Bounds on the spin states of a linear bridge between formally e_g¹ and e_g³ ions

The cluster has five orbitals and six electrons, with model parameters in eV:
- ion A: orbitals z² and x²−y² at ε = 2.4, with x²−y² raised by 1; U = 4, J = 0.8
- ligand L: orbital z at ε = −4; U = 4
- ion B: orbitals z² and x²−y² at ε = −4.5, with x²−y² raised by 1; U = 4, J = 0.8
Each atom has Σ εᵢnᵢ + U Σ nᵢ↑nᵢ↓, plus Kanamori's (U − 5J/2)nᵢnⱼ − 2J Sᵢ·Sⱼ + J(c†ᵢ↑c†ᵢ↓cⱼ↓cⱼ↑ + h.c.) for each pair of its orbitals. The hopping −t Σσ (c†ᵢσ cⱼσ + h.c.) has t = 1.5 for A(z²)–L(z) and B(z²)–L(z).

E(S) is this finite model's lowest energy with total spin S, measured from −6.1 eV, the rounded minimum without hopping. Which spin is lowest, and how much of the Hilbert space does a proof need?

Bounds are rounded outwards (lower ones down, upper ones up, after a tiny safety margin that can shift even round values). Unless stated otherwise, differences and percentages come from the printed numbers, and those marked ≤ are rounded up.

Write n(s) for an atom with n electrons and spin s. The atomic multiplets used below are
- A: 1(1/2) at 2.4; 2(0) at 8.519 and 11.081; 3(1/2) at 17.2; 4(0) at 27.6
- L: 0(0) at 0; 1(1/2) at −4; 2(0) at −4
- B: 1(1/2) at −3.5; 2(1) at −6.4; 2(0) at −4.8; 3(1/2) at −4.5

Sort the states of spin S into classes by the multiplet on each atom. If a state's parts have lengths xₖ, then ⟨H⟩ ≥ Σ fₖxₖ² − 2Σ τₖₗxₖxₗ, where fₖ is class k's atomic energy and τₖₗ, for l < k, is the norm of the hopping between two classes. So this comparison matrix's lowest eigenvalue bounds E(S) from below. H also conserves the parity of the electron count in each of {A(z²), L(z), B(z²)}, A(x²−y²) and B(x²−y²), so each parity sector can have its own matrix, and E(S) is at least the least of their bounds. Numerically a lowest state lies in (odd, even, odd) for S = 0 and 1. There the matrix has 11 classes for S = 0 and 11 classes for S = 1.

class | A L B | f | τ to earlier rows, S = 0 | τ to earlier rows, S = 1 | x² at the bound, S = 1 | true weight
1 | 1(1/2) 2(0) 3(1/2) | 0 | – | – | 0.938 | 0.939
2 | 2(0) 2(0) 2(1) | 4.219 | no such state | – | 0.006 | 0.006
3 | 2(0) 2(0) 2(0) | 5.819 | – | no such state | – | –
4 | 2(0) 1(1/2) 3(1/2) | 6.119 | 1.42 to 1, 1.50 to 3 | 1.42 to 1, 1.50 to 2 | 0.053 | 0.052
5 | 2(0) 2(0) 2(1) | 6.781 | no such state | – | 0.0002 | 0.0001
6 | 2(0) 2(0) 2(0) | 8.381 | – | no such state | – | –
7 | 2(0) 1(1/2) 3(1/2) | 8.681 | 0.497 to 1, 1.50 to 6 | 0.497 to 1, 1.50 to 5 | 0.003 | 0.003
8 | 3(1/2) 1(1/2) 2(1) | 12.9 | – | 0.702 to 2, 2.00 to 5 | 0.00006 | <10⁻⁵
9 | 3(1/2) 1(1/2) 2(0) | 14.5 | 0.702 to 3, 2.00 to 6 | – | <10⁻⁵ | <10⁻⁵
10 | 3(1/2) 2(0) 1(1/2) | 15.8 | 1.84 to 8, 1.06 to 9 | 1.84 to 8, 1.06 to 9 | <10⁻⁵ | <10⁻⁵
11 | 3(1/2) 0(0) 3(1/2) | 18.8 | 0.497 to 4, 1.42 to 7, 1.84 to 8, 1.06 to 9 | 0.497 to 4, 1.42 to 7, 1.84 to 8, 1.06 to 9 | 0.0001 | <10⁻⁵
12 | 4(0) 1(1/2) 1(1/2) | 26.2 | 1.50 to 10 | 1.50 to 10 | <10⁻⁵ | <10⁻⁵
13 | 4(0) 0(0) 2(1) | 27.3 | no such state | 2.12 to 8, 1.50 to 12 | <10⁻⁵ | <10⁻⁵
14 | 4(0) 0(0) 2(0) | 28.9 | 2.12 to 9, 1.50 to 12 | no such state | – | –

With their entries unrounded, the matrices' lowest eigenvalues are at least −0.35820 and −0.36537. Next, keep all states below a cut in f. Alone they give an upper bound. Keeping their coupling to the rest, whose own block is replaced by floors from its comparison matrix, gives a lower bound. For S = 1 the cuts keep 1, 4, 13, 23 and 37 of 45 states. The last row is a verified diagonalization, and the others took 0.4 s in all.

method | E(0) | E(1)
classes by charge alone | ≥ −1.5078 | ≥ −1.3961
classes by multiplet | ≥ −0.3582 | ≥ −0.3654
classes by multiplet and parity | ≥ −0.3582 | ≥ −0.3654
cut at 1 eV | [−0.359, 0.001] | [−0.366, 0.001]
cut at 3 eV | [−0.359, 0.001] | [−0.366, 0.001]
cut at 6 eV | [−0.359, 0.001] | [−0.366, 0.001]
cut at 10 eV | [−0.3561, −0.3559] | [−0.3629, −0.3626]
cut at 16 eV | [−0.3561, −0.3559] | [−0.3629, −0.3627]
all states | [−0.35603, −0.35602] | [−0.36281, −0.36280]

For S = 1 the multiplet bound in the sector shown misses the last row's upper end by 0.00257 eV, or 0.71% of |E(1)|, which measures the gain from hopping. Making the true state's couplings between classes all negative accounts for 95% of the unrounded slack; that part is interference around loops of classes. The ground state is a triplet, as the same diagonalization puts the spins not shown at or above 2.095 eV, and the singlet is 6.77 to 6.79 meV higher. Given its upper bound, the rows down to classes by multiplet already exclude the other spin shown.

With every hopping scaled, the bound by multiplet and parity and a numerical eigenvector give these brackets.

factor | E(0) | E(1) | width/|E(1)|
0.25 | [−0.02226, −0.02224] | [−0.02229, −0.02227] | ≤0.09%
0.5 | [−0.08915, −0.08901] | [−0.08964, −0.08950] | 0.16%
1.5 | [−1.7307, −1.7249] | [−1.474, −1.164] | 27%
2 | [−3.390, −3.374] | [−3.100, −2.546] | 22%